The three lowest ⁴S° levels of Si¹¹⁺, by Lehmann's method

Si¹¹⁺ has three electrons around a clamped point nucleus of charge Z = 14. In the continuum, H = Σᵢ(pᵢ²/2 − 14/rᵢ) + Σᵢ<ⱼ 1/rᵢⱼ hartree. The sector ⁴S° has spin 3/2, L = 0 and odd parity, with multiplets at E₁ ≤ E₂ ≤ …. Enclose E₁, E₂ and E₃.

Bounds and ranges are rounded outwards (lower ends down, upper ends up), with c and η rounded up. Gaps and the last table's ranges come from the printed numbers.

For a large nuclear charge Z, first-order perturbation theory gives:
order as Z → ∞ | configuration | energy | at Z = 14
1 | 2p³ | −(3/8)Z² + 0.4922Z | −66.61
2 | 2p²3p | −(11/36)Z² + 0.3569Z | −54.89
3 | 2p²4p | −(9/32)Z² + 0.2759Z | −51.26
4 | 2p²5p | −(27/100)Z² + 0.2372Z | −49.60

Lehmann's method needs a proved count of the ⁴S° levels below some ρ. Bazley's inequality 1/r₁₂ ≥ P(P r₁₂ P)⁻¹P gives solvable Hamiltonians below H, where P projects on pairs from a set of hydrogenic and compact Slater-type orbitals. All omitted orbitals of each l are lowered to the first of them (marked ≥) and feel no repulsion, so the lowest state that uses one is infinitely degenerate, and caps every bound.
orbitals | states | cap (core + omitted orbitals) | E₁ ≥ | E₂ ≥ | E₃ ≥ | E₄ ≥
no repulsion | – | – | −73.5 | −59.889 | −55.125 | −52.92
2p–5p | 20 | ³Pᵉ + ≥6p at −49.683 | −67.413 | −55.539 | −51.751 | −50.028
2p–6p + 2 compact | 56 | ³Pᵉ + ≥7p at −48.872 | −67.196 | −55.334 | −51.591 | −49.889
2p–6p + 14 compact | 262 | ³Pᵉ + ≥7p at −48.759 | −66.862 | −55.111 | −51.419 | −49.726
2p–8p + 25 compact | 1022 | ³Pᵉ + ≥9p at −47.960 | −66.836 | −55.093 | −51.402 | −49.709

From above, 500 Gaussians exp(−Σ aᵢⱼ rᵢ·rⱼ) times u·(v × w), with u, v and w linear in the rᵢ, projected on ⁴S°, give E₁ ≤ −66.81517673, E₂ ≤ −55.07992586 and E₃ ≤ −51.3889101. E₁ and E₂ are at least 11 apart; E₂ and E₃ are at least 3.6 apart; E₃ and E₄ are at least 1.6 apart. So exactly three levels lie below ρ = −49.709.

If (H − x)(H − ρ)/(H + c) is negative on a j-dimensional trial space, with H + c > 0, at least j levels lie between x and ρ. For normalized Ritz vectors ψᵢ with values Uᵢ, the inverse is needed only on Rᵢ = (H − Uᵢ)ψᵢ, and only from above (Goerisch). Split H into kinetic and potential energy, T + V. In this sector H ≥ −66.836, so a dilation gives 0.66T + V ≥ −66.836/0.66. Hence H + c ≥ 0.34(T + 40) for c = 114.9 ≥ 0.34 × 40 + 66.836/0.66. Heat kernels then give a matrix η ≥ ⟨Rᵢ,(T + 40)⁻¹Rⱼ⟩. As (ρ + c)/0.34 ≤ 192, level i loses about 192ηᵢᵢ/(ρ − Uᵢ) while that is well below the spacings. Otherwise a higher vector's loss can drag down the levels beneath it. The proved bounds solve the whole 3×3 problem, in ball arithmetic.
20 Gaussians (1.3 s):
  U₁ = −66.801, ‖R₁‖² = 15.3, loss ≈ 192 × 0.0114/17.1 = 0.13, proved E₁ ≥ −66.929
  U₂ = −55.053, ‖R₂‖² = 16.8, loss ≈ 192 × 0.0199/5.34 = 0.72, proved E₂ ≥ −55.757
  U₃ = −51.360, ‖R₃‖² = 16.1, loss ≈ 192 × 0.0187/1.65 = 2.2, proved E₃ ≥ −53.46
60 Gaussians (4.2 s):
  U₁ = −66.81475, ‖R₁‖² = 1.36, loss ≈ 192 × 3.92×10⁻⁴/17.1 = 0.0044, proved E₁ ≥ −66.81915
  U₂ = −55.0793, ‖R₂‖² = 1.47, loss ≈ 192 × 5.29×10⁻⁴/5.37 = 0.019, proved E₂ ≥ −55.0982
  U₃ = −51.3881, ‖R₃‖² = 1.48, loss ≈ 192 × 6.20×10⁻⁴/1.68 = 0.071, proved E₃ ≥ −51.4588
200 Gaussians (24 s):
  U₁ = −66.8151733, ‖R₁‖² = 0.0475, loss ≈ 192 × 3.62×10⁻⁶/17.1 = 4.1×10⁻⁵, proved E₁ ≥ −66.8152139
  U₂ = −55.079920, ‖R₂‖² = 0.0564, loss ≈ 192 × 5.59×10⁻⁶/5.37 = 2.0×10⁻⁴, proved E₂ ≥ −55.080120
  U₃ = −51.388902, ‖R₃‖² = 0.0596, loss ≈ 192 × 7.57×10⁻⁶/1.68 = 8.7×10⁻⁴, proved E₃ ≥ −51.389767
500 Gaussians (150 s):
  U₁ = −66.81517673, ‖R₁‖² = 0.00315, loss ≈ 192 × 1.50×10⁻⁷/17.1 = 1.7×10⁻⁶, proved E₁ ≥ −66.81517841
  U₂ = −55.07992586, ‖R₂‖² = 0.00422, loss ≈ 192 × 2.72×10⁻⁷/5.37 = 9.7×10⁻⁶, proved E₂ ≥ −55.07993557
  U₃ = −51.3889101, ‖R₃‖² = 0.00429, loss ≈ 192 × 3.39×10⁻⁷/1.68 = 3.9×10⁻⁵, proved E₃ ≥ −51.3889488

Lower bounds with 500 Gaussians, and gaps relative to binding energies of about 20.1, 8.34 and 4.65:
method | E₁ | E₂ | E₃
comparison Hamiltonian | −66.836 (0.10%) | −55.093 (0.16%) | −51.402 (0.28%)
Lehmann without the weight 1/(H + c) | −66.815361 (0.00092%) | −55.080711 (0.0094%) | −51.39147 (0.055%)
one vector, ρ = the next comparison level | −66.81517896 (0.000011%) | −55.0799397 (0.00017%) | −51.3889488 (0.00083%)
one vector, ρ = the bound just proved for the level above | −66.81517896 (0.000011%) | −55.0799396 (0.00016%) | −51.3889488 (0.00083%)
all three vectors together | −66.81517841 (0.0000084%) | −55.07993557 (0.00012%) | −51.3889488 (0.00083%)
For E₁, moving ρ from −55.093 to −49.709 by including the higher vectors narrows the gap by a factor of 1.3.

Only a core of unnatural parity couples with a free electron to S°. The ⁴S° continuum starts at the lowest ³Pᵉ level of Si¹²⁺, which a separate calculation puts in [−46.7423906, −46.7423900]. The best enclosures follow, with each binding energy also written as 72/ν². The last two columns are the trial states', and uncertified.
i | Eᵢ | Eᵢ − E₁ | binding | ν | ⟨Σrᵢ⟩ | repulsion
1 | [−66.81517841, −66.81517673] | 0 | [20.0727861, 20.0727885] | [1.89392333, 1.89392345] | 1.13 | 6.479
2 | [−55.07993557, −55.07992586] | [11.735241, 11.735253] | [8.337535, 8.337546] | [2.9386450, 2.9386470] | 1.74 | 4.620
3 | [−51.3889488, −51.3889101] | [15.426227, 15.426269] | [4.646519, 4.646559] | [3.936411, 3.936429] | 2.59 | 3.609